Raising a lower bound with T1 and T2 operators, a few at a time: 6 electrons in 6 orbitals of the molecule B₂H₄O (SMILES BOB)

The molecule B₂H₄O (SMILES BOB, with its heavy atoms numbered from the left). Its heavy atoms lie along z. Bond lengths in Å: B1–H5 1.18. We keep 6 electrons in 6 delocalized RHF/6-31G* orbitals, named by their main parts, and freeze the other 16. Filled in the mean field: 1 = px(O) + py(O) − σ(B1–H5), 2 = px(O) − py(O), 3 = px(O) + py(O) + σ(B1–H5). Empty: 4 = p(B3), 5 = p(B1), 6 = σ*(B1–H5).

Let a_p and b_p remove an up and a down electron from orbital p, and E_pq = a_p†a_q + b_p†b_q. Then H = Σ h_pq E_pq + ½ Σ (pq|rs) (E_pq E_rs − δ_qr E_ps) is defined by these rounded integrals, with h_pq = h_qp and (pq|rs) = (qp|rs) = (rs|pq). Any others are set to zero. That can drop small repulsion integrals, apart from their mean field, which we add to h. With that and the rounding, this H is only a model of the active space. Energies are in millihartree.
h11 = −2770, h22 = −3051, h33 = −2544, h44 = −1586, h55 = −2005, h66 = −1534, h13 = −353, h14 = 307, h16 = −26, h25 = 276, h34 = 268, h36 = −186, h46 = 31
(11|11) = 477, (11|22) = 477, (11|33) = 460, (11|44) = 296, (11|55) = 384, (11|66) = 427, (22|22) = 692, (22|33) = 426, (22|44) = 354, (22|55) = 397, (22|66) = 312, (33|33) = 463, (33|44) = 277, (33|55) = 372, (33|66) = 458, (44|44) = 465, (44|55) = 223, (44|66) = 194, (55|55) = 469, (55|66) = 414, (66|66) = 585
(12|12) = 19, (13|13) = 200, (14|14) = 37, (15|15) = 18, (16|16) = 65, (23|23) = 15, (24|24) = 5, (25|25) = 70, (26|26) = 4, (34|34) = 35, (35|35) = 19, (36|36) = 88, (46|46) = 8, (56|56) = 28
(11|13) = 36, (11|14) = −61, (11|16) = 13, (11|25) = −44, (11|34) = −61, (11|36) = 26, (22|13) = 172, (22|14) = −89, (22|16) = 11, (22|25) = −126, (22|34) = −70, (22|36) = 72, (22|46) = −26, (33|13) = −13, (33|14) = −45, (33|16) = 27, (33|25) = −31, (33|34) = −55, (33|46) = 8, (44|13) = 106, (44|14) = 10, (44|16) = 9, (44|25) = −55, (44|34) = 28, (44|36) = 28, (44|46) = −25, (55|13) = −22, (55|14) = −42, (55|16) = −48, (55|25) = 24, (55|34) = −38, (55|36) = 55, (55|46) = 9, (66|13) = −145, (66|14) = −19, (66|16) = 14, (66|25) = 35, (66|34) = −45, (66|36) = −44, (66|46) = 37
(12|23) = 14, (12|24) = −8, (12|35) = −10, (12|45) = 3, (12|56) = −8, (13|14) = −43, (13|16) = 6, (13|25) = −79, (13|34) = −16, (13|36) = 62, (13|46) = −37, (14|25) = 22, (14|34) = 32, (14|36) = −24, (14|46) = 6, (15|23) = −9, (15|24) = 2, (15|26) = −7, (15|35) = −14, (15|45) = −2, (15|56) = −18, (16|25) = −27, (16|34) = −13, (16|36) = −59, (23|24) = −7, (23|26) = 4, (23|45) = 3, (23|56) = 2, (24|26) = −2, (24|35) = 3, (24|45) = −2, (24|56) = 2, (25|34) = 17, (25|36) = −10, (25|46) = 15, (26|35) = 4, (26|56) = 7, (34|36) = −3, (35|56) = 20, (36|46) = −15

E₀ is the lowest energy of this finite-basis H for 6 electrons with total spin 0. ⟨H⟩ is linear in the moments γ_pq = ⟨E_pq⟩ and Γ(pq|rs) = ⟨E_pq E_rs⟩ − δ_qr γ_ps, the spin-free one- and two-electron reduced density matrices (RDMs). As H is real, we can take the state to be real, with γ_pq = γ_qp and Γ(pq|rs) = Γ(rs|pq) = Γ(qp|sr). Minimizing ⟨H⟩ over all values of the moments that meet a chosen set of necessary conditions is a semidefinite program, and gives a lower bound (the variational 2-RDM method, or bootstrap).

Our operators are the excitations E_pq, the triplet excitations M_pq = √6 b_p†a_q, the singlet pairs S_pq = b_q a_p + b_p a_q, the triplet pairs T_pq = √6 a_q a_p, the hole pairs S† and T†, and c_p = √2 a_p and c†. The square roots only clear fractions. Averaging a state over all directions of its spin leaves γ and Γ unchanged, so we always do so, for trial states too. Then γ and Γ determine the averages of our operators' products, through ⟨a_p†a_q⟩ = γ_pq/2, ⟨a_p†b_r†b_s a_q⟩ = [2Γ(pq|rs) + Γ(ps|rq)]/6 and ⟨a_p†a_r†a_s a_q⟩ = [Γ(pq|rs) − Γ(ps|rq)]/6, and the same with a and b exchanged.

The N-representability conditions that we impose are:
- Sum rules, two for the number of electrons and one for the total spin: Σ γ_pp = 6, Σ_r Γ(pq|rr) = 5γ_pq and Σ_r Γ(pr|rq) = −γ_pq.
- The square O†O has ⟨O†O⟩ ≥ 0 for every real combination O of the operators in a chosen basis, so that their moment matrix ⟨A†B⟩ is positive semidefinite. It has a block for each type of operator, and the constant 1 counts as type E. Complete blocks give the P (S, T), Q (S†, T†) and G (E, M) conditions.

For a cubic operator O, the three-body terms cancel in the anticommutator {O†, O} = O†O + OO†, which we take as its square. So ⟨{O†, O}⟩ ≥ 0 is one more condition on the same moments (Erdahl). Cubic operators in the basis get blocks of their own, with entries ⟨{A†, B}⟩. The blocks Ec and Ma hold the products E_pq c_r (spin 1/2) and M_pq a_r (spin 3/2), and if complete they give the T2 condition. Sc and Ta hold S_pq c_r (spin 1/2) and T_pq a_r (spin 3/2), and give T1. Not all are independent, as S_pq c_r + S_qr c_p + S_rp c_q = 0. As in the T2′ condition, block Ec can also take linear operators L′ and L″, through ⟨(O + L′)†(O + L′) + (O + L″)(O + L″)†⟩ ≥ 0. We still write this as ⟨{O†, O}⟩, counting L′ and L″ among O's terms and marking them, as in c1′ and c1″.

This H is small enough to diagonalize, so we do that first. To make a trial state, we take the main kets of the exact lowest state, and optimize and round their amplitudes. This trial state, which we don't normalize, gives an upper bound. In its kets, pq creates the singlet pair a_p†b_q† + a_q†b_p†, and pp creates a_p†b_p†.
ψ = 1000|11 22 33⟩ − 58|11 33 55⟩ − 52|11 22 66⟩ − 36|13 22 66⟩ − 34|22 33 66⟩ − 33|11 22 44⟩ + 27|13 22 44⟩ − 27|22 33 44⟩ + 20|11 25 33⟩ − 20|14 25 33⟩ − 16|11 25 34⟩ − 15|11 22 55⟩ + 13|11 22 34⟩ − 13|22 33 55⟩ − 12|13 22 55⟩ + 10|16 25 33⟩ − 9|13 22 46⟩ + 8|14 22 33⟩ + 8|14 22 36⟩ − 6|12 33 56⟩ − 5|11 26 35⟩ + 5|14 33 55⟩ + 5|22 44 66⟩ − 4|11 24 35⟩ + 4|11 34 55⟩ − 4|16 33 55⟩ + 3|11 25 36⟩ + 3|11 25 44⟩ − 3|11 33 44⟩ + 3|11 55 66⟩ − 3|13 25 44⟩ − 3|16 22 33⟩ + 3|25 33 44⟩ − 2|11 36 55⟩ − 2|13 25 66⟩ + 2|13 55 66⟩ − 2|15 24 33⟩ − 2|22 36 44⟩ + 2|33 55 66⟩ + |13 25 46⟩ + |14 25 66⟩ − |22 34 66⟩ − |25 33 46⟩ + |25 34 66⟩
Its energy is U ≈ −10139.147, and its correlation energy, counted from its first ket, is 25. The orbitals hold 1.99, 1.99, 1.99, 0.01, 0.01 and 0.01 electrons. By the gap we mean U minus the lower bound, and by a gain or loss a rise or fall of the lower bound. We also use E₀ to judge our progress and decide when to stop.

We start with every linear and quadratic operator in the basis. The bound is then −10142.85.

At each step we look for single operators or small groups that would rule out the current minimizer, and shortlist them, mainly by cheap estimates that use ψ. We try each candidate by solving again, and keep the one that raises the bound most per operator. Those that we show or work through are picked afterwards: the winner, and a sample that favours large gains and violations. Choices are made before rounding, and ties or very near ties are broken arbitrarily. Gains, losses and computed bounds follow from the rounded gaps, so a very small gain or loss shows as zero. Moments, matrix entries, weights and other diagnostics are each rounded from unrounded values, so they can disagree in the last digits, or show as zero when small. Numbers are computed in floating point unless they are called proved. Proved bounds are rounded outwards, and the windows between them come from the printed numbers, as do percentages. By the minimizer we mean the optimal moments, taken near their analytic centre if they aren't unique.

The dual solution is a certificate: it writes ⟨H⟩ as the bound plus nonnegative terms, such as weighted squares. A term's slack is its value in ψ, so the slacks add up to the gap and show where the bound, or ψ, falls short. In a tight certificate, an operator's square can therefore have a large weight only if the operator nearly annihilates ψ. A certificate's split into squares isn't unique, so squares that we quote in different places can come from different splits. If a square averages to −v at the minimizer, forcing it up to zero should raise the bound by about kv²/2, where k is its stiffness. A new operator often gains more than that, since it allows other squares too. One extra solve gives the stiffness of every square: 1/k = gᵀ(∇²Φ)⁻¹g, where g is the gradient of that average with respect to the independent moments, and Φ = −μ Σ log det is the interior-point solver's barrier, summed over the blocks and scalar inequalities, at the central path's point with μ = gap/200.

Step 1. The gap is 3.70. We try 12 candidates, and show 8.
Slack in each block or other part of the certificate, leaving out any that rounds to zero: E 2.09, M 0.60, S 0.41, S† 0.26, T 0.21, T† 0.13.
The off-diagonal moments that lower the minimizer's energy most, relative to ψ, are Γ(16|25) = 0.10 (0.05 in ψ; coefficient −54 in ⟨H⟩, counting every term with this moment), Γ(22|36) = −0.016 (0.001 in ψ; coefficient 144 in ⟨H⟩), Γ(22|25) = 0.046 (0.037 in ψ; coefficient −252 in ⟨H⟩) and Γ(13|22) = −0.001 (0.005 in ψ; coefficient 344 in ⟨H⟩).
add | lowest eigenvector of the enlarged matrix | eigenvalue −v | eigenvector's square in ψ | k | kv²/2 | gain
E51c4 | E51c4 | −0.00068 | 0.012 | 2300 | <0.01 | 0.00
M21a6, M23a6 | 0.7 M21a6 − 0.7 M23a6 | −0.0071 | 0.0065 | 9000 | 0.23 | 0.21
M21a6, M23a6, M54a6 | 0.8 M21a6 − 0.6 M23a6 + 0.2 M54a6 | −0.0087 | 0.0060 | 7300 | 0.28 | 0.27
S15c2 | S15c2 | −0.0010 | 0.0044 | 3300 | <0.01 | 0.00
S15c6 | S15c6 | −0.0039 | 0.0083 | 3100 | 0.02 | 0.03
S15c6, S35c6 | 0.8 S15c6 − 0.5 S35c6 | −0.010 | 0.0022 | 8100 | 0.41 | 0.38
S15c6, S35c6, S56c1 | 0.8 S15c6 − 0.5 S35c6 − 0.3 S56c1 | −0.011 | 0.0035 | 5400 | 0.33 | 0.38
T12a4, T23a4, T45a6 | 0.8 T12a4 − 0.7 T23a4 + 0.03 T45a6 | −0.010 | 0.0027 | 9000 | 0.45 | 0.45
We keep S15c6 and S35c6. Since S35c6 takes an electron from the nearly empty p(B1), and its adjoint puts an electron into the nearly full orbital 3, both nearly annihilate ψ, and its square averages to only 0.011 there. The new certificate has S35c6 in the square of S15c6 − 0.81 S35c6, with weight 38, and its cross terms with S35c6 supply −62 of the coefficient −290 of Γ(13|66) in ⟨H⟩.

Step 2. The gap is 3.32. We try 31 candidates, and show 9.
Terms with most slack, taking at most one from each block: the square of E25 − 0.51 E13 − 0.45 E31 + 0.43 E66 + … with weight 165 has 0.7; the square of M55 − 0.98 M13 − 0.78 M31 + 0.77 M22 + … with weight 14 has 0.34.
The minimizer has Γ(11|66) = 0.012 (0.018 in ψ) and Γ(33|66) = 0.007 (0.012 in ψ). For A = T13a6,
⟨{A†, A}⟩ = 6 − 3γ11 − 3γ33 − 3γ66 + Γ(11|33) + Γ(11|66) − Γ(13|31) − Γ(16|61) + Γ(33|66) − Γ(36|63) = −0.00066
So O = A has ⟨{O†, O}⟩ = −0.00066, against 0.00036 in ψ.
Adding T13a6 would give the enlarged matrix the lowest eigenvalue −0.00066, whose eigenvector's square has stiffness 5500, which suggests a gain of less than 0.01. It gains 0.00.
Other candidates:
add | eigenvector | −v | in ψ | k | kv²/2 | gain
S12c3 | 0.7 S15c6 − 0.7 S35c6 − 0.03 S12c3 | −0.0025 | 0.0023 | 76000 | 0.24 | 0.16
S15c3 | 0.7 S15c6 − 0.6 S35c6 − 0.1 S15c3 | −0.00052 | 0.0018 | 100000 | 0.01 | 0.03
S22c5 | 0.7 S15c6 − 0.6 S35c6 + 0.3 S22c5 | −0.00026 | 0.0023 | 54000 | <0.01 | 0.01
S24c6 | 0.8 S15c6 − 0.5 S35c6 − 0.3 S24c6 | −0.0029 | 0.0016 | 7700 | 0.03 | 0.07
S46c2 | 0.8 S15c6 − 0.6 S35c6 + 0.2 S46c2 | −0.00086 | 0.0021 | 54000 | 0.02 | 0.04
T12a4, T12a6, T23a4 | 0.7 T12a4 − 0.7 T23a4 − 0.2 T12a6 | −0.0068 | 0.00088 | 12000 | 0.28 | 0.26
T12a4, T23a4 | 0.8 T12a4 − 0.7 T23a4 | −0.0059 | 0.0026 | 8500 | 0.15 | 0.13
T12a4, T23a4, T45a6 | 0.7 T12a4 − 0.7 T23a4 + 0.03 T45a6 | −0.010 | 0.0028 | 7600 | 0.38 | 0.32
We keep S12c3.

Step 3. The gap is 3.16. We try 31 candidates, and show 7.
The minimizer has γ55 = 0.016 (0.012 in ψ) and Γ(13|55) = 0.004 (0.000 in ψ; coefficient −44 in ⟨H⟩). For A = S15c6, B = S35c6, C = S46c2 and D = S12c3,
⟨{A†, A}⟩ = 4 − 2γ11 − 2γ55 − 2γ66 + 2Γ(11|55) + Γ(11|66) + 2Γ(15|51) + Γ(55|66) = 0.00528
⟨{A†, B}⟩ = −2γ13 + 2Γ(13|55) + Γ(13|66) + 2Γ(15|53) = 0.00433, ⟨{B†, B}⟩ = 4 − 2γ33 − 2γ55 − 2γ66 + 2Γ(33|55) + Γ(33|66) + 2Γ(35|53) + Γ(55|66) = 0.00790
⟨{A†, C}⟩ = −Γ(12|54) − Γ(14|52) = −0.0047, ⟨{B†, C}⟩ = −Γ(23|45) − Γ(25|43) = 0.0014, ⟨{C†, C}⟩ = 4 − 2γ22 − 2γ44 − 2γ66 + Γ(22|44) + Γ(22|66) + 2Γ(44|66) + 2Γ(46|64) = 0.026
⟨{A†, D}⟩ = Γ(25|36) = 0.0542, ⟨{B†, D}⟩ = −Γ(15|26) − Γ(16|25) = −0.077, ⟨{C†, D}⟩ = −Γ(14|36) − Γ(16|34) = −0.045, ⟨{D†, D}⟩ = 4 − 2γ11 − 2γ22 − 2γ33 + 2Γ(11|22) + Γ(11|33) + 2Γ(12|21) + Γ(22|33) = 3.94
So O = A − 0.8B + 0.2C − 0.03D has ⟨{O†, O}⟩ = −0.00074, against 0.0042 in ψ.
Adding S46c2 would give eigenvalue −0.00048 and stiffness 82000, so we expect 0.01. It gains 0.02.
Other candidates:
add | eigenvector | −v | in ψ | k | kv²/2 | gain
S22c5 | 0.7 S15c6 − 0.6 S35c6 + 0.3 S22c5 + … | −0.00023 | 0.0022 | 76000 | <0.01 | 0.01
S26c4 | 0.8 S15c6 − 0.6 S35c6 + 0.2 S26c4 + … | −0.00070 | 0.0020 | 67000 | 0.02 | 0.03
S36c5 | 0.7 S35c6 + 0.5 S36c5 − 0.4 S15c6 + 0.03 S12c3 | −0.0019 | 0.0032 | 46000 | 0.08 | 0.13
S56c3 | 0.8 S56c3 + 0.5 S15c6 − 0.4 S35c6 − 0.04 S12c3 | −0.0041 | 0.0076 | 7400 | 0.06 | 0.13
T12a4, T23a4, T45a6 | 0.7 T12a4 − 0.7 T23a4 + 0.03 T45a6 | −0.010 | 0.0027 | 7300 | 0.37 | 0.28
T13a6 | T13a6 | −0.0010 | 0.00036 | 5400 | <0.01 | 0.00
We keep S36c5. Since S36c5 takes an electron from the nearly empty p(B1), and its adjoint puts an electron into the nearly full orbital 3, both nearly annihilate ψ, and its square averages to only 0.013 there. The new certificate has S36c5 in the square of S35c6 − 0.85 S15c6 + 0.54 S36c5 + 0.04 S12c3, with weight 58, and its cross terms with S36c5 supply −2.4 of the coefficient −14 of Γ(15|26) in ⟨H⟩.

Step 4. The gap is 3.03. We try 31 candidates, and show 6.
Gains from some candidates: S15c3 → 0.03; S16c5 → 0.10; S46c2 → 0.08; S56c1 → 0.10; T12a4 and T23a4 → 0.10; T12a4, T23a4 and T45a6 → 0.26.
A larger group can help where its members can't. So when progress is slow, we may also add many of a block's operators at once, and repeatedly drop those that the certificate needs least. Of the groups along the way that are small enough for one step (never over 14) and keep over 15% of the gain that the pruning starts with, we take the one that gains most per operator. Blocks that are hardly violated or lack fewer than four operators are left out. A dash means that the operators added gain too little to be worth pruning, or that pruning left no such group. In blocks Ec, Ma and Sc the pruning starts from only 64 of the missing operators.
block | lowest eigenvalue if complete | missing operators | gain from all | group left by pruning | its gain | per operator
Ec | −0.023 | 228 | 2.93 | E11c1, E11c3, E16c6, E22c1, E23c2, E25c4, E25c6, E33c1, E36c6, E44c3, E66c1, E66c3, c1′, c3′ | 0.22 | 0.016
Ma | −0.016 | 90 | 2.25 | M12a6, M13a5, M21a3, M21a4, M21a6, M23a6, M32a6, M51a4, M52a5, M53a4, M53a6, M61a2, M62a3 | 0.53 | 0.041
Sc | −0.017 | 86 | 2.19 | S11c6, S13c6, S22c1, S26c5, S33c1, S33c6, S36c4, S44c3, S55c1, S55c3, S55c6, S56c2, S66c1, S66c3 | 0.66 | 0.047
Ta | −0.011 | 20 | 0.78 | T12a4, T23a4, T23a6, T45a6 | 0.45 | 0.11
We keep T12a4, T23a4, T23a6 and T45a6.

Step 5. The gap is 2.576. We try 48 candidates, and show 13.
Slack by part: E 1.03, M 0.44, S 0.27, S† 0.14, T 0.21, T† 0.15, Sc 0.22, Ta 0.12.
(a) The minimizer has γ34 = 0.042 (0.022 in ψ; coefficient 536 in ⟨H⟩) and γ44 = 0.014 (0.010 in ψ). For A = T12a4, B = T23a4, C = T23a6 and D = T24a6,
⟨{A†, A}⟩ = 6 − 3γ11 − 3γ22 − 3γ44 + Γ(11|22) + Γ(11|44) − Γ(12|21) − Γ(14|41) + Γ(22|44) − Γ(24|42) = 0.01365
⟨{A†, B}⟩ = 3γ13 + Γ(12|23) − Γ(13|22) − Γ(13|44) + Γ(14|43) = 0.00941, ⟨{B†, B}⟩ = 6 − 3γ22 − 3γ33 − 3γ44 + Γ(22|33) + Γ(22|44) − Γ(23|32) − Γ(24|42) + Γ(33|44) − Γ(34|43) = 0.0131
⟨{A†, C}⟩ = −Γ(13|46) + Γ(16|43) = −0.00446, ⟨{B†, C}⟩ = −3γ46 + Γ(22|46) − Γ(24|62) + Γ(33|46) − Γ(34|63) = 0.00149, ⟨{C†, C}⟩ = 6 − 3γ22 − 3γ33 − 3γ66 + Γ(22|33) + Γ(22|66) − Γ(23|32) − Γ(26|62) + Γ(33|66) − Γ(36|63) = 0.0096
⟨{A†, D}⟩ = −3γ16 − Γ(12|26) − Γ(14|46) + Γ(16|22) + Γ(16|44) = −0.0094, ⟨{B†, D}⟩ = 3γ36 − Γ(22|36) + Γ(23|62) + Γ(34|46) − Γ(36|44) = 0.0035, ⟨{C†, D}⟩ = −3γ34 + Γ(22|34) − Γ(23|42) + Γ(34|66) − Γ(36|64) = −0.0027, ⟨{D†, D}⟩ = 6 − 3γ22 − 3γ44 − 3γ66 + Γ(22|44) + Γ(22|66) − Γ(24|42) − Γ(26|62) + Γ(44|66) − Γ(46|64) = 0.0397
So O = A − 0.8B + 0.7C + 0.3D has ⟨{O†, O}⟩ = −0.0011, against 0.0051 in ψ.
Adding T24a6 would give eigenvalue −0.0014 and stiffness 35000, so we expect 0.034. It gains 0.068.
(b) The minimizer has γ44 = 0.014 (0.010 in ψ) and Γ(22|66) = 0.023 (0.028 in ψ). For A = T23a6, B = T23a4 and C = T13a5,
⟨{A†, A}⟩ = 6 − 3γ22 − 3γ33 − 3γ66 + Γ(22|33) + Γ(22|66) − Γ(23|32) − Γ(26|62) + Γ(33|66) − Γ(36|63) = 0.0096
⟨{A†, B}⟩ = −3γ46 + Γ(22|46) − Γ(24|62) + Γ(33|46) − Γ(34|63) = 0.0015, ⟨{B†, B}⟩ = 6 − 3γ22 − 3γ33 − 3γ44 + Γ(22|33) + Γ(22|44) − Γ(23|32) − Γ(24|42) + Γ(33|44) − Γ(34|43) = 0.0131
⟨{A†, C}⟩ = Γ(12|56) − Γ(16|52) = 0.0152, ⟨{B†, C}⟩ = Γ(12|54) − Γ(14|52) = −0.0164, ⟨{C†, C}⟩ = 6 − 3γ11 − 3γ33 − 3γ55 + Γ(11|33) + Γ(11|55) − Γ(13|31) − Γ(15|51) + Γ(33|55) − Γ(35|53) = 0.040
So O = A − 0.8B − 0.7C has ⟨{O†, O}⟩ = −0.0045, against 0.011 in ψ.
Adding T13a5 would give eigenvalue −0.0024 and stiffness 9900, so we expect 0.029. It gains 0.038.
Gains from other candidates: M21a3, M53a4 and M53a6 → 0.011; M52a6, M62a5 and M63a6 → 0.073; S11c6, S33c6 and S36c1 → 0.020; S15c3, S55c2 and S66c2 → 0.183; S24c6 → 0.023; S33c2 → 0.019; S55c2 and S66c2 → 0.130; S66c2 → 0.014; T13a5, T24a6 and T35a6 → 0.182; T13a6 → 0.001; T35a6 → 0.012.
We keep T24a6, which takes three electrons from px(O) − py(O), p(B3) and σ*(B1–H5).

Step 6. The gap is 2.508. We try 48 candidates, and show 8.
The minimizer has Γ(16|61) = −0.0052 (−0.0083 in ψ; coefficient 65 in ⟨H⟩) and Γ(44|66) = 0.011 (0.001 in ψ). For A = M61a6, B = M41a6 and C = M61a4,
⟨{A†, A}⟩ = 3γ66 − Γ(11|66) − 2Γ(16|61) − 3Γ(66|66) = 0.0028
⟨{A†, B}⟩ = 3γ46 − 2Γ(11|46) − Γ(14|61) − 3Γ(46|66) = −0.0087, ⟨{B†, B}⟩ = 3γ44 − 2Γ(11|44) + Γ(11|66) − Γ(14|41) − Γ(16|61) − 2Γ(44|66) − Γ(46|64) = 0.018
⟨{A†, C}⟩ = Γ(11|46) − Γ(14|61) − 3Γ(46|66) = −0.0040, ⟨{B†, C}⟩ = −3Γ(46|46) = −0.008, ⟨{C†, C}⟩ = 3γ66 + Γ(11|44) − 2Γ(11|66) − Γ(14|41) − Γ(16|61) − 2Γ(44|66) − Γ(46|64) = 0.024
So O = A + 0.5B + 0.3C has ⟨{O†, O}⟩ = −0.0040, against 0.0035 in ψ.
Adding M41a6, M61a4 and M61a6 would give eigenvalue −0.0030 and stiffness 7000, so we expect 0.032. They gain 0.045, though none of them helps alone.
Other candidates:
add | eigenvector | −v | in ψ | k | kv²/2 | gain
S22c5, S33c5 | 0.8 S22c5 + 0.4 S15c6 − 0.3 S35c6 − 0.1 S33c5 + … | −0.0012 | 0.0035 | 5800 | 0.004 | 0.023
S44c2 | 0.7 S35c6 − 0.6 S15c6 + 0.3 S36c5 − 0.05 S44c2 + … | −0.00015 | 0.0021 | 600000 | 0.007 | 0.015
S46c2 | 0.7 S35c6 − 0.6 S15c6 + 0.4 S36c5 − 0.2 S46c2 + … | −0.00070 | 0.0019 | 100000 | 0.025 | 0.046
S55c2 | 0.6 S35c6 − 0.5 S15c6 + 0.4 S55c2 + 0.3 S36c5 + … | −0.0011 | 0.0030 | 33000 | 0.020 | 0.052
T12a5, T24a5 | 0.8 T24a5 − 0.5 T12a5 | −0.0010 | 0.0010 | 7900 | 0.004 | 0.005
T13a5 | 0.7 T23a6 − 0.6 T23a4 − 0.4 T13a5 + 0.2 T12a4 + … | −0.0021 | 0.0036 | 10000 | 0.022 | 0.032
T24a5, T25a6 | 0.8 T24a5 − 0.6 T25a6 | −0.0037 | 0.00024 | 3500 | 0.024 | 0.028
We keep S55c2, which takes three electrons from px(O) − py(O) and p(B1). The new certificate has S55c2 in the square of S35c6 − 0.9 S15c6 + 0.49 S36c5 + 0.31 S55c2 + …, with weight 50.

Step 7. The gap is 2.456. We try 30 candidates, and show 7.
(a) The minimizer has γ55 = 0.0144 (0.0123 in ψ). For A = S55c2, B = S35c6 and C = S66c2,
⟨{A†, A}⟩ = 8 − 4γ22 − 8γ55 + 4Γ(22|55) + 4Γ(55|55) = 0.0045
⟨{A†, B}⟩ = 2Γ(26|53) = −0.0007, ⟨{B†, B}⟩ = 4 − 2γ33 − 2γ55 − 2γ66 + 2Γ(33|55) + Γ(33|66) + 2Γ(35|53) + Γ(55|66) = 0.012
⟨{A†, C}⟩ = 4Γ(56|56) = 0.0189, ⟨{B†, C}⟩ = −2Γ(23|65) − 2Γ(25|63) = 0.016, ⟨{C†, C}⟩ = 8 − 4γ22 − 8γ66 + 4Γ(22|66) + 4Γ(66|66) = 0.080
So O = A + 0.4B − 0.3C has ⟨{O†, O}⟩ = −0.0021, against 0.0042 in ψ.
Adding S66c2 would give eigenvalue −0.0027 and stiffness 11000, so we expect 0.040. It gains 0.083.
(b) The minimizer has Γ(11|66) = 0.012 (0.018 in ψ) and γ55 = 0.0144 (0.0123 in ψ). For A = S15c6, B = S35c6, C = S24c6 and D = S12c3,
⟨{A†, A}⟩ = 4 − 2γ11 − 2γ55 − 2γ66 + 2Γ(11|55) + Γ(11|66) + 2Γ(15|51) + Γ(55|66) = 0.00538
⟨{A†, B}⟩ = −2γ13 + 2Γ(13|55) + Γ(13|66) + 2Γ(15|53) = 0.00558, ⟨{B†, B}⟩ = 4 − 2γ33 − 2γ55 − 2γ66 + 2Γ(33|55) + Γ(33|66) + 2Γ(35|53) + Γ(55|66) = 0.0124
⟨{A†, C}⟩ = 2Γ(12|54) + 2Γ(14|52) = 0.00753, ⟨{B†, C}⟩ = 2Γ(23|45) + 2Γ(25|43) = −0.0009, ⟨{C†, C}⟩ = 4 − 2γ22 − 2γ44 − 2γ66 + 2Γ(22|44) + Γ(22|66) + 2Γ(24|42) + Γ(44|66) = 0.0254
⟨{A†, D}⟩ = Γ(25|36) = 0.0409, ⟨{B†, D}⟩ = −Γ(15|26) − Γ(16|25) = −0.074, ⟨{C†, D}⟩ = Γ(14|36) = 0.066, ⟨{D†, D}⟩ = 4 − 2γ11 − 2γ22 − 2γ33 + 2Γ(11|22) + Γ(11|33) + 2Γ(12|21) + Γ(22|33) = 3.94
So O = A − 0.55B − 0.3C − 0.02D has ⟨{O†, O}⟩ = −0.00043, against 0.0024 in ψ.
Adding S24c6 would give eigenvalue −0.00065 and stiffness 23000, so we expect 0.005. It gains 0.017.
Gains from other candidates: M52a6, M62a5 and M63a6 → 0.061; S15c3 → 0.026; S33c2 → 0.069; T12a3 → 0.042; T13a4 and T13a6 → 0.024.
We keep S66c2, which takes three electrons from px(O) − py(O) and σ*(B1–H5).

Step 8. The gap is 2.373. We try 31 candidates, and show 10.
Terms with most slack: the square of E25 − 0.4 E13 + 0.37 E66 − 0.36 E31 + … with weight 186 has 0.37; the square of T36 − 0.85 T16 + 0.27 T25 + 0.22 T34 + … with weight 79 has 0.24.
(a) The minimizer has γ55 = 0.0146 (0.0123 in ψ). For A = S55c2, B = S16c5 and C = S66c2,
⟨{A†, A}⟩ = 8 − 4γ22 − 8γ55 + 4Γ(22|55) + 4Γ(55|55) = 0.0056
⟨{A†, B}⟩ = −2Γ(12|65) − 2Γ(15|62) = 0.0008, ⟨{B†, B}⟩ = 4 − 2γ11 − 2γ55 − 2γ66 + Γ(11|55) + 2Γ(11|66) + 2Γ(16|61) + Γ(55|66) = 0.0092
⟨{A†, C}⟩ = 4Γ(56|56) = 0.0182, ⟨{B†, C}⟩ = 2Γ(16|52) = −0.0154, ⟨{C†, C}⟩ = 8 − 4γ22 − 8γ66 + 4Γ(22|66) + 4Γ(66|66) = 0.080
So O = A − 0.6B − 0.3C has ⟨{O†, O}⟩ = −0.0013, against 0.0055 in ψ.
Adding S16c5 would give eigenvalue −0.0022 and stiffness 19000, so we expect 0.046. It gains 0.173.
(b) The minimizer has γ55 = 0.0146 (0.0123 in ψ). For A = S55c2, B = S56c1, C = S35c6 and D = S66c2,
⟨{A†, A}⟩ = 8 − 4γ22 − 8γ55 + 4Γ(22|55) + 4Γ(55|55) = 0.0056
⟨{A†, B}⟩ = 2Γ(12|65) = 0.0013, ⟨{B†, B}⟩ = 4 − 2γ11 − 2γ55 − 2γ66 + Γ(11|55) + Γ(11|66) + 2Γ(55|66) + 2Γ(56|65) = 0.0060
⟨{A†, C}⟩ = 2Γ(26|53) = −0.0006, ⟨{B†, C}⟩ = γ13 − Γ(13|55) − Γ(15|53) + Γ(16|63) = −0.0012, ⟨{C†, C}⟩ = 4 − 2γ33 − 2γ55 − 2γ66 + 2Γ(33|55) + Γ(33|66) + 2Γ(35|53) + Γ(55|66) = 0.0132
⟨{A†, D}⟩ = 4Γ(56|56) = 0.0182, ⟨{B†, D}⟩ = 2Γ(12|56) = 0.0143, ⟨{C†, D}⟩ = −2Γ(23|65) − 2Γ(25|63) = 0.0126, ⟨{D†, D}⟩ = 8 − 4γ22 − 8γ66 + 4Γ(22|66) + 4Γ(66|66) = 0.080
So O = A + 0.7B + 0.5C − 0.4D has ⟨{O†, O}⟩ = −0.0026, against 0.0068 in ψ.
Adding S56c1 would give eigenvalue −0.0026 and stiffness 34000, so we expect 0.11. It gains 0.173.
(c) The minimizer has Γ(55|55) = 0.0096 (0.0082 in ψ) and Γ(25|52) = 0.0042 (0.0023 in ψ; coefficient 70 in ⟨H⟩). For A = M52a5,
⟨{A†, A}⟩ = 3γ55 − Γ(22|55) − 2Γ(25|52) − 3Γ(55|55) = −0.00069
So O = A has ⟨{O†, O}⟩ = −0.00069, against 0.0010 in ψ.
Adding M52a5 would give eigenvalue −0.00069 and stiffness 12000, so we expect 0.003. It gains 0.005.
Gains from other candidates: S11c2 → 0.013; S15c3 → 0.032; S26c1 → 0.023; S45c1 → 0.057; S45c6 → 0.040; S46c2 → 0.034; T12a3 → 0.045.
We keep S16c5. The new certificate has S16c5 in the square of S15c6 − 0.9 S35c6 − 0.57 S55c2 + 0.49 S16c5 + …, with weight 65.

Step 9. The gap is 2.200. We try 31 candidates, and show 9.
add | eigenvector | −v | in ψ | k | kv²/2 | gain
M52a5 | M52a5 | −0.0013 | 0.0010 | 10000 | 0.008 | 0.011
S11c2 | 0.7 S55c2 − 0.6 S16c5 + 0.3 S36c5 + 0.025 S11c2 + … | −0.0025 | 0.0037 | 5800 | 0.018 | 0.059
S14c5 | 0.6 S55c2 + 0.5 S35c6 − 0.4 S15c6 − 0.2 S14c5 + … | −0.00068 | 0.0020 | 27000 | 0.006 | 0.039
S23c6 | 0.6 S35c6 − 0.5 S15c6 + 0.4 S55c2 − 0.4 S23c6 + … | −0.00052 | 0.0031 | 23000 | 0.003 | 0.014
S26c1 | 0.6 S15c6 − 0.6 S35c6 − 0.3 S36c5 − 0.2 S26c1 + … | −0.00031 | 0.0017 | 190000 | 0.009 | 0.024
S35c4 | 0.6 S55c2 − 0.5 S15c6 + 0.4 S35c6 + 0.3 S35c4 + … | −0.0011 | 0.0025 | 17000 | 0.010 | 0.050
S45c1 | 0.5 S55c2 − 0.4 S15c6 + 0.4 S35c6 + 0.4 S45c1 + … | −0.0018 | 0.0025 | 11000 | 0.018 | 0.080
S56c4 | 0.6 S35c6 − 0.5 S15c6 + 0.4 S36c5 − 0.012 S56c4 + … | −0.00053 | 0.0017 | 160000 | 0.022 | 0.045
T13a5 | 0.7 T23a6 − 0.6 T23a4 − 0.4 T13a5 + 0.2 T12a4 + … | −0.0023 | 0.0039 | 9400 | 0.025 | 0.031
We keep S45c1.

Step 10. The gap is 2.120. We try 48 candidates, and show 7.
add | eigenvector | −v | in ψ | k | kv²/2 | gain
M52a6, M62a5, M63a6 | 0.7 M62a5 − 0.6 M63a6 + 0.3 M52a6 | −0.0028 | 0.0030 | 4000 | 0.016 | 0.018
S11c2 | 0.7 S55c2 − 0.6 S16c5 + 0.4 S36c5 + 0.03 S11c2 + … | −0.0019 | 0.0040 | 5400 | 0.010 | 0.027
S23c6, S26c1, S35c1 | 0.6 S23c6 + 0.5 S26c1 + 0.4 S35c1 − 0.3 S35c6 + … | −0.0026 | 0.0057 | 5300 | 0.018 | 0.048
S56c4 | 0.6 S35c6 − 0.5 S15c6 + 0.4 S36c5 − 0.012 S56c4 + … | −0.00051 | 0.0013 | 150000 | 0.020 | 0.040
T12a3 | 0.7 T12a4 − 0.6 T23a4 + 0.2 T23a6 − 0.016 T12a3 + … | −0.0014 | 0.0020 | 19000 | 0.019 | 0.038
T13a5 | 0.7 T23a6 − 0.5 T23a4 − 0.4 T13a5 + 0.07 T12a4 + … | −0.0019 | 0.0054 | 7800 | 0.014 | 0.015
T35a6 | 0.6 T12a4 − 0.6 T23a4 + 0.4 T35a6 + 0.2 T23a6 + … | −0.0015 | 0.0023 | 20000 | 0.023 | 0.055
We keep T35a6.

Step 11. The gap is 2.065. We try 48 candidates, and show 9.
(a) The minimizer has Γ(11|66) = 0.010 (0.018 in ψ) and γ55 = 0.0148 (0.0123 in ψ). For A = S16c5, B = S46c2, C = S45c1 and D = S66c2,
⟨{A†, A}⟩ = 4 − 2γ11 − 2γ55 − 2γ66 + Γ(11|55) + 2Γ(11|66) + 2Γ(16|61) + Γ(55|66) = 0.00927
⟨{A†, B}⟩ = Γ(14|52) = 0.00982, ⟨{B†, B}⟩ = 4 − 2γ22 − 2γ44 − 2γ66 + Γ(22|44) + Γ(22|66) + 2Γ(44|66) + 2Γ(46|64) = 0.0243
⟨{A†, C}⟩ = γ46 − Γ(11|46) − Γ(14|61) − Γ(45|56) − Γ(46|55) = 0.00000, ⟨{B†, C}⟩ = Γ(12|56) = 0.00737, ⟨{C†, C}⟩ = 4 − 2γ11 − 2γ44 − 2γ55 + Γ(11|44) + Γ(11|55) + 2Γ(44|55) + 2Γ(45|54) = 0.0086
⟨{A†, D}⟩ = 2Γ(16|52) = −0.01561, ⟨{B†, D}⟩ = −4γ46 + 2Γ(22|46) + 4Γ(46|66) = 0.0055, ⟨{C†, D}⟩ = 0, ⟨{D†, D}⟩ = 8 − 4γ22 − 8γ66 + 4Γ(22|66) + 4Γ(66|66) = 0.0749
So O = A − 0.6B + 0.5C + 0.3D has ⟨{O†, O}⟩ = −0.00064, against 0.0084 in ψ.
Adding S46c2 would give eigenvalue −0.0019 and stiffness 8900, so we expect 0.016. It gains 0.021.
(b) The minimizer has Γ(22|66) = 0.021 (0.028 in ψ) and Γ(33|66) = 0.007 (0.012 in ψ). For A = T23a6, B = T23a4 and C = T13a5,
⟨{A†, A}⟩ = 6 − 3γ22 − 3γ33 − 3γ66 + Γ(22|33) + Γ(22|66) − Γ(23|32) − Γ(26|62) + Γ(33|66) − Γ(36|63) = 0.0073
⟨{A†, B}⟩ = −3γ46 + Γ(22|46) − Γ(24|62) + Γ(33|46) − Γ(34|63) = −0.0002, ⟨{B†, B}⟩ = 6 − 3γ22 − 3γ33 − 3γ44 + Γ(22|33) + Γ(22|44) − Γ(23|32) − Γ(24|42) + Γ(33|44) − Γ(34|43) = 0.012
⟨{A†, C}⟩ = Γ(12|56) − Γ(16|52) = 0.0152, ⟨{B†, C}⟩ = Γ(12|54) − Γ(14|52) = −0.0156, ⟨{C†, C}⟩ = 6 − 3γ11 − 3γ33 − 3γ55 + Γ(11|33) + Γ(11|55) − Γ(13|31) − Γ(15|51) + Γ(33|55) − Γ(35|53) = 0.039
So O = A − 0.7B − 0.6C has ⟨{O†, O}⟩ = −0.0038, against 0.011 in ψ.
Adding T13a5 would give eigenvalue −0.0027 and stiffness 9400, so we expect 0.034. It gains 0.044.
Gains from other candidates: M31a6, M33a6 and M63a6 → 0.025; S11c5 → 0.007; S23c6 → 0.005; S56c4 → 0.016; T13a4, T13a6 and T23a5 → 0.085; T14a6, T24a5 and T25a6 → 0.085; T24a5 and T25a6 → 0.006.
We keep T13a5.

Step 12. The gap is 2.021. We try 50 candidates, and show 10.
(a) The minimizer has Γ(22|66) = 0.021 (0.028 in ψ) and Γ(33|66) = 0.007 (0.012 in ψ). For A = T23a6, B = T12a6 and C = T13a5,
⟨{A†, A}⟩ = 6 − 3γ22 − 3γ33 − 3γ66 + Γ(22|33) + Γ(22|66) − Γ(23|32) − Γ(26|62) + Γ(33|66) − Γ(36|63) = 0.0091
⟨{A†, B}⟩ = 3γ13 + Γ(12|23) − Γ(13|22) − Γ(13|66) + Γ(16|63) = −0.0059, ⟨{B†, B}⟩ = 6 − 3γ11 − 3γ22 − 3γ66 + Γ(11|22) + Γ(11|66) − Γ(12|21) − Γ(16|61) + Γ(22|66) − Γ(26|62) = 0.0117
⟨{A†, C}⟩ = Γ(12|56) − Γ(16|52) = 0.0145, ⟨{B†, C}⟩ = Γ(23|65) − Γ(25|63) = 0.0054, ⟨{C†, C}⟩ = 6 − 3γ11 − 3γ33 − 3γ55 + Γ(11|33) + Γ(11|55) − Γ(13|31) − Γ(15|51) + Γ(33|55) − Γ(35|53) = 0.036
So O = A + 0.6B − 0.5C has ⟨{O†, O}⟩ = −0.0025, against 0.0017 in ψ.
Adding T12a6 would give eigenvalue −0.0021 and stiffness 11000, so we expect 0.024. It gains 0.026.
(b) The minimizer has Γ(11|66) = 0.011 (0.018 in ψ) and γ55 = 0.0146 (0.0123 in ψ). For A = S16c5, B = S46c2, C = S45c1 and D = S66c2,
⟨{A†, A}⟩ = 4 − 2γ11 − 2γ55 − 2γ66 + Γ(11|55) + 2Γ(11|66) + 2Γ(16|61) + Γ(55|66) = 0.00916
⟨{A†, B}⟩ = Γ(14|52) = 0.00915, ⟨{B†, B}⟩ = 4 − 2γ22 − 2γ44 − 2γ66 + Γ(22|44) + Γ(22|66) + 2Γ(44|66) + 2Γ(46|64) = 0.02301
⟨{A†, C}⟩ = γ46 − Γ(11|46) − Γ(14|61) − Γ(45|56) − Γ(46|55) = −0.00063, ⟨{B†, C}⟩ = Γ(12|56) = 0.00691, ⟨{C†, C}⟩ = 4 − 2γ11 − 2γ44 − 2γ55 + Γ(11|44) + Γ(11|55) + 2Γ(44|55) + 2Γ(45|54) = 0.0086
⟨{A†, D}⟩ = 2Γ(16|52) = −0.01511, ⟨{B†, D}⟩ = −4γ46 + 2Γ(22|46) + 4Γ(46|66) = 0.0040, ⟨{C†, D}⟩ = 0, ⟨{D†, D}⟩ = 8 − 4γ22 − 8γ66 + 4Γ(22|66) + 4Γ(66|66) = 0.0721
So O = A − 0.6B + 0.5C + 0.24D has ⟨{O†, O}⟩ = −0.00041, against 0.0072 in ψ.
Adding S46c2 would give eigenvalue −0.0018 and stiffness 11000, so we expect 0.018. It gains 0.035.
Gains from other candidates: M31a6, M33a6 and M63a6 → 0.023; S16c4, S46c1 and S66c1 → 0.008; S24c6 → 0.031; T12a3 → 0.014; T13a4 and T13a6 → 0.006; T14a5 → 0.011; T14a6 and T24a5 → 0.012; T14a6, T24a5 and T25a6 → 0.077.
We keep S46c2, which takes three electrons from px(O) − py(O), p(B3) and σ*(B1–H5).

Step 13. The gap is 1.986. We try 48 candidates, and show 7.
(a) The minimizer has Γ(22|66) = 0.021 (0.028 in ψ) and Γ(33|66) = 0.007 (0.012 in ψ). For A = T23a6, B = T12a6 and C = T13a5,
⟨{A†, A}⟩ = 6 − 3γ22 − 3γ33 − 3γ66 + Γ(22|33) + Γ(22|66) − Γ(23|32) − Γ(26|62) + Γ(33|66) − Γ(36|63) = 0.0089
⟨{A†, B}⟩ = 3γ13 + Γ(12|23) − Γ(13|22) − Γ(13|66) + Γ(16|63) = −0.0058, ⟨{B†, B}⟩ = 6 − 3γ11 − 3γ22 − 3γ66 + Γ(11|22) + Γ(11|66) − Γ(12|21) − Γ(16|61) + Γ(22|66) − Γ(26|62) = 0.0111
⟨{A†, C}⟩ = Γ(12|56) − Γ(16|52) = 0.0138, ⟨{B†, C}⟩ = Γ(23|65) − Γ(25|63) = 0.0049, ⟨{C†, C}⟩ = 6 − 3γ11 − 3γ33 − 3γ55 + Γ(11|33) + Γ(11|55) − Γ(13|31) − Γ(15|51) + Γ(33|55) − Γ(35|53) = 0.036
So O = A + 0.7B − 0.5C has ⟨{O†, O}⟩ = −0.0020, against 0.0012 in ψ.
Adding T12a6 would give eigenvalue −0.0017 and stiffness 11000, so we expect 0.016. It gains 0.019.
(b) The minimizer has Γ(11|66) = 0.010 (0.018 in ψ) and γ55 = 0.0147 (0.0123 in ψ). For A = S16c5, B = S36c5, C = S46c2 and D = S11c2,
⟨{A†, A}⟩ = 4 − 2γ11 − 2γ55 − 2γ66 + Γ(11|55) + 2Γ(11|66) + 2Γ(16|61) + Γ(55|66) = 0.00951
⟨{A†, B}⟩ = −2γ13 + Γ(13|55) + 2Γ(13|66) + 2Γ(16|63) = 0.00972, ⟨{B†, B}⟩ = 4 − 2γ33 − 2γ55 − 2γ66 + Γ(33|55) + 2Γ(33|66) + 2Γ(36|63) + Γ(55|66) = 0.0149
⟨{A†, C}⟩ = Γ(14|52) = 0.0089, ⟨{B†, C}⟩ = Γ(25|43) = 0.0080, ⟨{C†, C}⟩ = 4 − 2γ22 − 2γ44 − 2γ66 + Γ(22|44) + Γ(22|66) + 2Γ(44|66) + 2Γ(46|64) = 0.023
⟨{A†, D}⟩ = 2Γ(16|25) = 0.166, ⟨{B†, D}⟩ = 0, ⟨{C†, D}⟩ = 4Γ(14|16) = 0.001, ⟨{D†, D}⟩ = 8 − 8γ11 − 4γ22 + 4Γ(11|11) + 4Γ(11|22) = 7.90
So O = A − 0.5B − 0.2C − 0.02D has ⟨{O†, O}⟩ = −0.0010, against 0.0028 in ψ.
Adding S11c2 would give eigenvalue −0.0033 and stiffness 8300, so we expect 0.045. It gains 0.046.
Gains from other candidates: M31a6, M33a6 and M63a6 → 0.025; S33c2 → 0.019; T13a4 and T13a6 → 0.005; T14a5 → 0.015; T15a6 → 0.022.
We keep S11c2. The new certificate has S11c2 in the square of S16c5 − 0.51 S55c2 − 0.43 S36c5 − 0.023 S11c2 + …, with weight 20.

Step 14. The gap is 1.940. We try 49 candidates, and show 7.
add | eigenvector | −v | in ψ | k | kv²/2 | gain
M43a6, M61a6, M63a6 | 0.7 M63a6 + 0.7 M61a6 + 0.2 M43a6 | −0.0029 | 0.0013 | 11000 | 0.046 | 0.030
S15c3 | 0.6 S35c6 − 0.5 S15c6 + 0.3 S36c5 + 0.2 S15c3 + … | −0.00064 | 0.0018 | 70000 | 0.014 | 0.032
S33c2 | 0.7 S55c2 + 0.6 S16c5 − 0.3 S36c5 + 0.021 S33c2 + … | −0.0018 | 0.0018 | 13000 | 0.021 | 0.034
S45c6 | 0.6 S35c6 − 0.4 S15c6 + 0.4 S16c5 + 0.011 S45c6 + … | −0.00042 | 0.0023 | 66000 | 0.006 | 0.019
S66c5 | 0.8 S55c2 + 0.4 S35c6 − 0.3 S15c6 − 0.006 S66c5 + … | −0.00029 | 0.0024 | 40000 | 0.002 | 0.019
T12a6 | 0.7 T23a6 + 0.5 T12a6 − 0.4 T13a5 − 0.3 T12a4 + … | −0.0024 | 0.0013 | 10000 | 0.029 | 0.032
T14a6, T24a5, T25a6 | 0.7 T24a5 − 0.5 T25a6 − 0.4 T14a6 | −0.0040 | 0.00013 | 5600 | 0.045 | 0.104
We keep T14a6, T24a5 and T25a6.

Step 15. The gap is 1.836. We try 50 candidates, and show 7.
Slack by part: E 0.54, M 0.30, S 0.19, S† 0.12, T 0.16, T† 0.08, Sc 0.26, Ta 0.19.
add | eigenvector | −v | in ψ | k | kv²/2 | gain
M31a4, M33a4, M33a6 | 0.7 M33a4 − 0.6 M33a6 + 0.4 M31a4 | −0.0026 | 0.0038 | 8100 | 0.027 | 0.036
S15c4 | 0.7 S16c5 − 0.4 S55c2 − 0.3 S46c2 + 0.3 S15c4 + … | −0.00033 | 0.0022 | 41000 | 0.002 | 0.010
S33c2 | 0.7 S55c2 + 0.5 S16c5 − 0.3 S36c5 + 0.022 S33c2 + … | −0.0022 | 0.0021 | 9400 | 0.023 | 0.039
S33c5 | 0.8 S55c2 + 0.4 S16c5 − 0.3 S15c6 + 0.2 S33c5 + … | −0.0020 | 0.0032 | 7100 | 0.014 | 0.035
S44c2 | 0.7 S55c2 + 0.5 S16c5 − 0.3 S36c5 − 0.1 S44c2 + … | −0.00084 | 0.0025 | 12000 | 0.004 | 0.012
T12a6 | 0.7 T23a6 + 0.5 T12a6 − 0.4 T13a5 − 0.2 T12a4 + … | −0.0024 | 0.0012 | 9700 | 0.028 | 0.033
T15a6 | 0.6 T12a4 − 0.5 T23a4 + 0.4 T35a6 − 0.3 T15a6 + … | −0.00053 | 0.0013 | 54000 | 0.008 | 0.021
We keep S33c2. To see why S55c2 and S33c2 go together, note that S55c2|11 22 55⟩ = S33c2|11 22 33⟩. These kets have amplitudes −15 and 1000 in ψ, so they cancel in S55c2 + 0.015 S33c2. Its square averages to 0.0037 in ψ, against 0.0054 for S55c2 alone. The new certificate has S33c2 in the square of S16c5 + 0.96 S55c2 + 0.65 S35c6 + 0.03 S33c2 + …, with weight 11.

In tables, O combines the new operators, and perhaps some already in the basis, so that its square has a negative average at the minimizer.

Steps 16 to 19, showing only what we keep:
step | gap | add | O | ⟨{O†, O}⟩ | in ψ | gain
16 | 1.797 | S13c2 | S55c2 + 0.5 S16c5 + 0.4 S66c2 − 0.06 S13c2 + 0.04 S33c2 + 0.02 S11c2 | −0.0032 | 0.0062 | 0.042
17 | 1.755 | S11c5 | S55c2 − 0.14 S11c5 − 0.03 S13c2 + 0.02 S11c2 + 0.02 S33c2 | −0.00066 | 0.0016 | 0.037
18 | 1.718 | T12a6 | T23a6 + 0.7 T12a6 − 0.4 T13a5 | −0.0035 | 0.00058 | 0.030
19 | 1.688 | T15a6 | T12a4 − 0.7 T15a6 − 0.7 T23a4 + 0.7 T35a6 + 0.04 T45a6 | −0.0014 | 0.0067 | 0.030

At steps 2, 5 and 12 we also tried adding many operators at once and pruning them, but got no better small group. With 25 operators added, the bound is −10140.805 and the gap is 1.658. We stop here, after trying one more step and undoing it, because its best candidate, M25a6, M41a6, M52a6, M61a6, M62a5 and M63a4, found by adding many operators at once and pruning them, would gain 0.134, which is only 0.022 per operator.

To judge what completing one block would gain, we can add up kv²/2 over the negative eigenvectors that it would have at the last minimizer:
block | lowest eigenvalue | Σ kv²/2 | gain
Ec | −0.028 | 5.1 | 1.559
Ma | −0.011 | 1.4 | 0.968
Sc | −0.015 | 1.0 | 0.956
Ta | −0.0024 | 0.030 | 0.022
Completing every cubic block would leave a gap of 0.099.

A cheaper search takes the candidate with the highest score per operator at each step, without trying the others. Let −v be the lowest eigenvalue that the candidate's block would have at the minimizer, and s the average in ψ of that eigenvector's square. To offset the factors √6, we divide the violations in blocks Ma and Ta by 1.5 before comparing them. From the same start, each score picks up to 13 operators, and stops sooner if it finds no candidate that fits. These are its picks, and the gap after each:
By the violation v: S15c6 and S35c6 → 3.32; S24c6 → 3.25; T12a4, T23a4 and T45a6 → 2.914; S15c4 → 2.771; S66c2 → 2.708; S55c2 → 2.670; S45c3 → 2.638; S35c4 → 2.619; S26c4 → 2.575; S56c3 → 2.503.
By the relative violation v/(v + s): T13a4 and T13a6 → 3.62; T23a5 → 3.54; T34a6 → 3.50; M42a5 → 3.46; S15c6 and S35c6 → 3.19; T14a6 → 3.18; S24c6 → 3.12; S15c4 → 3.08; T24a5 → 3.08; S12c3 → 2.960; S55c2 → 2.905.
By their product v²/(v + s): S15c6 and S35c6 → 3.32; S24c6 → 3.25; T12a4, T23a4 and T45a6 → 2.914; S15c4 → 2.771; S23c6, S26c1, S26c3 and S35c1 → 2.651; S22c5 and S33c5 → 2.543.
By the estimate kv²/2, capped at gap × v/(v + s): S15c6 and S35c6 → 3.32; S12c3 → 3.16; T12a4, T23a4 and T45a6 → 2.876; S55c2, S56c1, S56c3 and S66c2 → 2.456; T23a6 → 2.285; T24a6 → 2.200; S11c2 → 2.141.
The search above, which also added many operators at once and pruned them, left 2.120 after 13 operators.

The sum-of-squares certificate for the conditions that we chose, rounded to rational numbers and verified in exact arithmetic, proves E₀ ≥ −10140.806. These are some of its main squares:
weight | operator | slack
204 | E25 + 0.35 E66 − 0.35 E16 − 0.34 E13 + … | 0.24
64 | S35c6 − 0.97 S15c6 + 0.57 S36c5 + 0.5 S55c2 + … | 0.14
45 | T12a4 − 0.86 T23a4 + 0.41 T35a6 + 0.25 T23a6 + … | 0.09
36 | S55c2 − 0.14 S45c1 − 0.12 S15c6 − 0.08 S36c5 + … | 0.04
31 | S16c5 − 0.44 S46c2 + 0.41 S45c1 + 0.35 S66c2 + … | 0.16
17 | T23a6 − 0.53 T13a5 + 0.52 T12a6 − 0.41 T23a4 + … | 0.04

With the trial state, we have proved −10140.806 ≤ E₀ ≤ −10139.147, a window of 1.659, or 6.6% of ψ's correlation energy. Our earlier diagonalization gave E₀ ≈ −10139.235, so the lower bound is off by 1.571 and the upper by 0.088.